Error bounds on the dipole moment μ_z of VC

VC has a bond of 1.58 Å, with z pointing from V to C. Ĥ is the Coulomb Hamiltonian of 9 electrons (20 more are frozen) in 9 orbitals: 7σ² 8σ² 3π⁴ 1δ¹ of Hartree–Fock (ROHF) in def2-TZVP, and the lowest 4 of the 5 virtual combinations closest to the MINAO space. Its rounded integrals define a finite-basis problem, not the continuum one. Energies are in mEh, with totals counted from E(ROHF) = −980.467 Eh. The spin-averaged Fock levels are 7σ −634 (70% on C), 8σ −306 (67% on V), 3π −274 (64% on C), 1δ −65/248, 9σ 42 (83% on V) and 4π 295 (64% on V). Percentages are uncertified weights of orbitals on atoms and, below, of vectors in excitations i → a of the ROHF determinant (only the largest are listed).

ψ is the lowest of 2224 ²A₁ states (in C₂v), and A is the dipole moment μ_z, Σqz over all charges q, about the centre of nuclear charge (in D). Operators are projected on these states. Enclose ⟨A⟩ in ψ from the means E, a and standard deviations σ, Δ of Ĥ, A in trial states φ: configuration interaction with at most a given number of unpaired electrons, the seniority. A sharp floor under the second level may be used. Bounds are rounded outwards. Widths are taken from the printed bounds; other table entries, intermediate steps and diagnostics use unrounded values.

As an exception, ratios quoted in the text come from the printed numbers. Bounds on sin θ are rounded up, and the worst-case cos θ down.

The one-electron matrix of A has the rounded eigenvalues −6.62, −5.69 (×2), 0.44, 1.54 (×2), 1.57, 1.58, 2.33, and the frozen electrons add 16.04. Filling the unrounded ones from either end with 5 up spins and 4 down spins gives A₋ = −17.6 ≤ A ≤ A₊ = 31.7. Shell by shell, ROHF gives 16.036 (frozen electrons) − 2×4.421 (7σ) − 2×1.430 (8σ) − 4×3.395 (3π) + 1.585 (1δ) ≈ −7.66. The determinant's Δ² = 4×3.37² (3π → 4π) + 2×1.46² (7σ → 9σ) + … ≈ 7.07², and its σ² = 302² is 80% 3π² → 4π², 8.4% 7σ 3π → 9σ 4π and 4.2% 8σ 3π → 9σ 4π. The second ²A₁ level (79% 8σ → 9σ), rounded down, is β = −47. A verified Cholesky factorization of Ĥ − β plus a rank-one term proves that only ψ lies below it (this step needs the whole matrix, and is not timed below).

Write ψ = φ cos θ + χ sin θ, with χ ⊥ φ. Any admixture of levels above β adds to the spread of φ's energy, so (Temple, Eckart) tan θ ≤ σ/(β − E), which for seniority 5 is 21.83/(−47 + 96.8): at worst, sin θ = 0.402 and cos θ = 0.9156. If B ⪰ 0 has mean b in φ, Cauchy–Schwarz gives ⟨B⟩ ≥ ⟨ψ|B|φ⟩²/b ≥ (b cos θ − Δ sin θ)²/b for a positive bracket (Weinhold). Here a = −6.62 and Δ = 5.098. For B = A + 17.6 the bracket is 10.98×0.9156 − 5.098×0.402 = 8.00, so ⟨A⟩ ≥ −17.6 + 8.00²/10.98 ≈ −11.8. For B = 31.7 − A the bracket is 38.32×0.9156 − 5.098×0.402 = 33.04, so ⟨A⟩ ≤ 31.7 − 33.04²/38.32 ≈ 3.3.

The same steps for each trial state, with the milliseconds taken to find it, give:
φ | dimension | ms | E | σ | a | Δ | sin θ ≤ | lower | upper
ROHF | 1 | <0.1 | 0.0 | 302 | −7.659 | 7.07 | no bound, as E > β | – | –
seniority 1 | 280 | 4 | −52.6 | 176 | −7.24 | 5.98 | 1.00 | A₋ | A₊
seniority 3 | 920 | 76 | −61.6 | 166 | −6.67 | 5.89 | 0.997 | A₋ | A₊
seniority 5 | 2000 | 780 | −96.8 | 21.8 | −6.62 | 5.10 | 0.402 | −11.8 | 3.3

Every interval contains the ROHF value, −7.66, so the direction of the correlation shift is not decided. The sign of ⟨A⟩ is left open. The width at seniority 5 is 14 times 1.06, the distance from ROHF's −7.66 to the uncertified true −6.60.

Diagonalization (uncertified) gives E₀ = −97.24 and ⟨A⟩ = −6.604, and locates the slack. For some of the trial states, the table compares the bound on sin θ that an exact E₀ would allow with the true value, and then shows what the error χ is made of and how much it changes ⟨A⟩:
φ | E − E₀ | Eckart's √((E − E₀)/(β − E₀)) | true sin θ | χ | cosine of χ and (A − a)φ | linear term, sin 2θ ⟨χ, Aφ⟩ | ⟨A⟩ − a
seniority 5 | 0.47 | 0.097 | 0.035 | 44% singles | 0.032 | 0.011 | 0.018

At seniority 5, the bound on sin θ is 11 times the truth: it allows for an error only 50.2 above E₀, while the root-mean-square excitation is 624.

With seniority 5's sin θ ≤ 0.402, other observables are bounded too:
observable | range | ROHF | a | Δ | lower | upper
spatial extent, Σr² over the 9 active electrons, about the centre of nuclear charge (in a₀²) | [28, 97.2] | 62.4 | 61.8 | 4.53 | 53.1 | 70.8
electron repulsion, Σ1/r_ij over pairs of the 9 active electrons (in Eh) | [11.8, 22.7] | 14.7 | 14.6 | 0.442 | 13.8 | 16.3

Varying V–C, with new orbitals, seniority 5 gives:
V–C | β − E | σ | sin θ ≤ | range | a | Δ | lower | upper
1.40 Å | 60 | 19.6 | 0.310 | [−17, 29.1] | −6.1 | 5.02 | −10.0 | 0.2
1.58 Å | 50 | 21.8 | 0.402 | [−17.6, 31.7] | −6.6 | 5.10 | −11.8 | 3.3
1.70 Å | 24 | 27.3 | 0.746 | [−17.3, 33.5] | −6.6 | 5.15 | −16.3 | 20.5
1.90 Å | 7 | 67.6 | 0.995 | [−16.8, 36.8] | −2.8 | 5.36 | A₋ | A₊